A donor at the centre of a square quantum well in a magnetic field

An electron between hard walls at z = 0 and 1.5 has H = ½(p + A)² − 1/r, with r measured from z = 0.75 on the axis, and A = (−y, x), in effective atomic units. In the continuum, enclose E, the lowest level with L_z = 0 that is even about the midplane, measured from (2/9)π² + 1.

Bounds are rounded outwards (lower ones down, upper ones up), with the costs Δ rounded down, and θ and the lowest K up. Percentages come from the printed bounds, and the one after “at most” is rounded up.

With ρ the distance in the plane, 1/r ≤ 1/ρ, and dropping the diamagnetic term gives the two-dimensional level n = 1/2, E ≥ −2 − 1, the last term being B(L_z − 1)/2.

Subband n is sin(nπz/1.5). The next six subbands of even parity, 3, 5, 7, 9, 11 and 13, cost 8, 24, 48, 80, 120 and 168 times (2/9)π² more than the lowest, or at least Δ = 17.5, 52.6, 105, 175, 263 and 368. Hydrogen's ground state and the diamagnetic inequality give ⟨1/r⟩ ≤ √(2⟨K⟩) for the whole kinetic energy K. The ratio of that bound to K's excess over the threshold falls as K grows. So in the higher subbands it is greatest at their lowest K, about 20.8, where it's √41.6/17.5 ≤ θ = 0.37. So 0.63Δ is left after the attraction. Let V(ρ) be the elements of 1/r from the lowest subband, with V₁ the diagonal one. Keeping that subband alone, the planar well of depth V₁ bounds E from above. Completing a square with each higher subband's remaining cost gives the deeper well W = V₁ + ΣV²/(0.63Δ), which bounds it from below. The table shows three of the V. Its W sums five, unrounded, and charges the rest of the variance to the sixth Δ.
ρ | 1/ρ | V₁ | V to 3 | V to 5 | V to 7 | variance of 1/r | W | 0.7/ρ + 0.35 + 0.5ρ²
0.06 | 16.7 | 6.44 | −3.3 | 2.0 | −1.4 | 19 | 7.62 | 12.0
0.09 | 11.1 | 5.41 | −2.4 | 1.3 | −0.75 | 8.4 | 6.00 | 8.13
0.1 | 10.0 | 5.15 | −2.2 | 1.1 | −0.63 | 6.7 | 5.63 | 7.36
0.2 | 5.00 | 3.51 | −1.0 | 0.29 | −0.12 | 1.1 | 3.61 | 3.87
0.3 | 3.33 | 2.67 | −0.54 | 0.088 | −0.029 | 0.30 | 2.70 | 2.73
0.4 | 2.50 | 2.15 | −0.31 | 0.024 | −0.0099 | 0.099 | 2.16 | 2.18
0.5 | 2.00 | 1.80 | −0.20 | 0.0030 | −0.0051 | 0.039 | 1.80 | 1.88
0.8 | 1.25 | 1.19 | −0.064 | −0.0053 | −0.0022 | 0.0042 | 1.19 | 1.55
1 | 1.00 | 0.967 | −0.036 | −0.0041 | −0.0015 | 0.0013 | 0.967 | 1.55
2 | 0.500 | 0.496 | −0.0051 | −8.4e-4 | −2.9e-4 | 2.7e-5 | 0.496 | 2.70
The last column is proved to exceed W, so E ≥ −1 − 0.35 − 0.7²/(2·0.5²) ≥ −2.33. The mean squared separation along z is 2.25·(1/12 − 0.5/π²) ≈ 0.0735, so far out V₁ ≈ 1/ρ − 0.0368/ρ³.

Fine staircases put V₁'s level between −1.6920 and −1.6811, so E ≤ −1.6811. All the V² add up to the variance of 1/r in the lowest subband, so W's sum can stop after a few terms, with the remainder charged to the next Δ:
terms | next Δ | lower | gap/binding | seconds
0 | 17.5 | −1.8051 | 7.4% | 0.4
1 | 52.6 | −1.7657 | 5.0% | 0.4
2 | 105 | −1.7594 | 4.7% | 0.4
3 | 175 | −1.7574 | 4.5% | 0.4
5 | 368 | −1.7563 | 4.5% | 0.4
So one subband misses at most 4.5% of the binding energy, which is taken at the upper bound. The staircases' own error is 14% of the last gap.

The one-subband state has ⟨ρ⟩ ≈ 0.634 and ⟨V₁⟩ ≈ 1.94, and ⟨V²⟩/Δ is 0.58/17.5 ≈ 0.033 for 3, 0.17/52.6 ≈ 0.0032 for 5, 0.090/105 ≈ 8.6e-4 for 7, 0.053/175 ≈ 3.0e-4 for 9 and 0.036/263 ≈ 1.4e-4 for 11 (uncertified).

Scaling the whole geometry, with each E measured from its own subband:
width | θ | lower | upper | gap/binding
0.45 | 0.11 | −2.2371 | −2.2244 | 0.57%
0.9 | 0.22 | −1.9615 | −1.9295 | 1.7%
1.2 | 0.3 | −1.8426 | −1.7920 | 2.8%
1.5 | 0.37 | −1.7563 | −1.6811 | 4.5%
1.8 | 0.45 | −1.700 | −1.588 | 7.1%